Delsarte–Yudin bounds for 88 axes on ℝP⁴ with the Yukawa repulsion exp(−2r)/r

N = 88 undirected axes in ℝ⁵ act as classical particles. Two at an angle θ have the distance r = sin θ. The energy E sums exp(−2r)/r over all 3828 pairs, and E₀ is its minimum.

Bounds are rounded outwards (lower ones down, upper ones up). Gaps come from the printed bounds, and shares of the gap are rounded so that they add up.

Write exp(−2r)/r as f(t), with t = cos²θ. The zonal polynomials of ℝP⁴ are P₁ = (5t − 1)/4, P₂ = (21t² − 14t + 1)/8, P₃ = (429t³ − 495t² + 135t − 5)/64, P₄ = (2431t⁴ − 4004t³ + 2002t² − 308t + 7)/128, P₅ = (29393t⁵ − 62985t⁴ + 46410t³ − 13650t² + 1365t − 21)/512, … By the addition theorem, each structure factor S_k = 1 + (1/44) Σ_pairs P_k(t) is a sum of squares. For h = Σ c_k P_k,
E = 3872 c₀ − 44 h(1) + Σ_pairs (f − h) + 44 Σ_(k≥1) c_k S_k,
so E₀ ≥ 3872 c₀ − 44 h(1) if h ≤ f and c₁, c₂, … ≥ 0.

Where should h touch f? The uniform moments are ⟨t^j⟩ = 1/5, 3/35, 1/21, 1/33, 3/143, … If S₁ to S_m vanished, a particle's 87 partners would have Σ t^j = 88⟨t^j⟩ − 1 = 83/5, 229/35, 67/21, 5/3, 11/13, … up to j = m. Rule m, the Gauss or Radau quadrature for these sums, puts w partners at each root t of a polynomial. As f's derivatives are nonnegative, its Hermite interpolant there is an h ≤ f. Each has c_k ≥ 0, and proves E₀ ≥ 44 Σ w f. The last column is the rule's own 1 + Σ w P_(m+1)(t), which no real configuration can make negative. All entries are calculated from the unrounded t and w.
m | polynomial | t (w) | f(t) | lower bound | S_(m+1)
1 | 435t − 83 | 0.191 (87) | 0.1839 | 704.0 | −8.9
2 | t(581t − 229) | 0 (44.88), 0.394 (42.12) | 0.1353, 0.2709 | 769.1 | −4.1
3 | 1533t² − 882t + 53 | 0.068 (62.7), 0.507 (24.3) | 0.1503, 0.3499 | 788.66 | −1.1
4 | t(1749t² − 1170t + 125) | 0 (23.17), 0.133 (43.73), 0.535 (20.1) | 0.1353, 0.1669, 0.3754 | 791.207 | 2.3
At m = 5, 3861t³ + 165t² − 1305t + 95 has a root outside (0, 1). Rule 4 has S₆ = 2.3, S₇ = −1.7, S₈ = 2.4, S₉ = 0.72, S₁₀ = 1.4.

For an explicit h of degree 4, round the nodes to 0, 0.15, 0.15, 0.55, 0.55 (doubled where h is tangent). Calculated unrounded and shown to 6 decimals, f's divided differences are
order 0: 0.135335, 0.17159, 0.17159, 0.389697, 0.389697
order 1: 0.241696, 0.28705, 0.545267, 1.013921
order 2: 0.302363, 0.645543, 1.171636
order 3: 0.623963, 1.315232
order 4: 1.256853
h = 0.135335 + 0.241696t + 0.302363t(t − 0.15) + 0.623963t(t − 0.15)² + 1.256853t(t − 0.15)²(t − 0.55)
= 0.135335 + 0.194827t + 0.350834t² − 0.444362t³ + 1.256853t⁴
= 0.221299 + 0.509516 P₁ + 0.453959 P₂ + 0.242536 P₃ + 0.066177 P₄.
Here f − h = t(t − 0.15)²(t − 0.55)² f⁽⁵⁾(ξ)/120 ≥ 0, h(1) = 1.493487 and E₀ ≥ 791.15.

Rule 4 violates S₇ ≥ 0. Linear programs go further, with h ≤ f proved in interval arithmetic.
degree | k > 4 held at S_k ≈ 0 | nearest shells t (w) with w ≥ 0.01, uncertified | lower bound | next S_k ≤ −0.002 (k ≤ 18) | seconds
7 | 7 | 0.025 (36.9), 0.171 (30.84), 0.54 (19.25) | 791.407 | – | 0.05

The best of 1000 numerical descents has, numerically, 88 inequivalent sites, with t from 0 to 0.646. Its verified energy gives 791.407 ≤ E₀ ≤ 792.087. Random positions average 885.83, so the correlation energy (the amount that the upper bound saves) is 93.74. Relative to the correlation energy, the gap is 94% at degree 1, 25% at 2, 3.7% at 3, 0.94% at 4 and 0.73% at 7.

Of the remaining gap of 0.680, Σ (f − h) supplies 60.4% (all shares are uncertified, and from unrounded values). Here the trial's pairs are assigned to the relaxed optimum's nearest shell in t:
r | partners, relaxed | partners, trial | share of gap
0.678 | 19.3 | 20.2 | 47.2%
0.911 | 30.8 | 25.36 | 9.7%
0.987 | 36.9 | 41.43 | 3.5%
The S_k supply 39.6%. Forbidding P_k at degree 7 adds the last column to the relative gap. A 0 means zero within the solvers' tolerance.
k | c_k | relaxed S_k | trial S_k | share of gap | loss
1 | 0.508 | 0 | 2.2×10⁻⁵ | 0.1% | 256%
2 | 0.449 | 0 | 0.00026 | 0.7% | 82%
3 | 0.238 | 0 | 0.0026 | 4.0% | 22%
4 | 0.0647 | 0 | 0.061 | 25.5% | 2.0%
5 | 0 | 2.6 | 2.7 | 0% | 0
6 | 0 | 1.5 | 0.88 | 0% | 0
7 | 0.00346 | 0 | 0.41 | 9.3% | 0.21%

No slack term can exceed the gap, so a ground state has every r ≥ 0.3 (by interval bounds on the last f − h; the trial's least is 0.595) and S₁ ≤ 0.680/(44c₁) ≤ 0.031.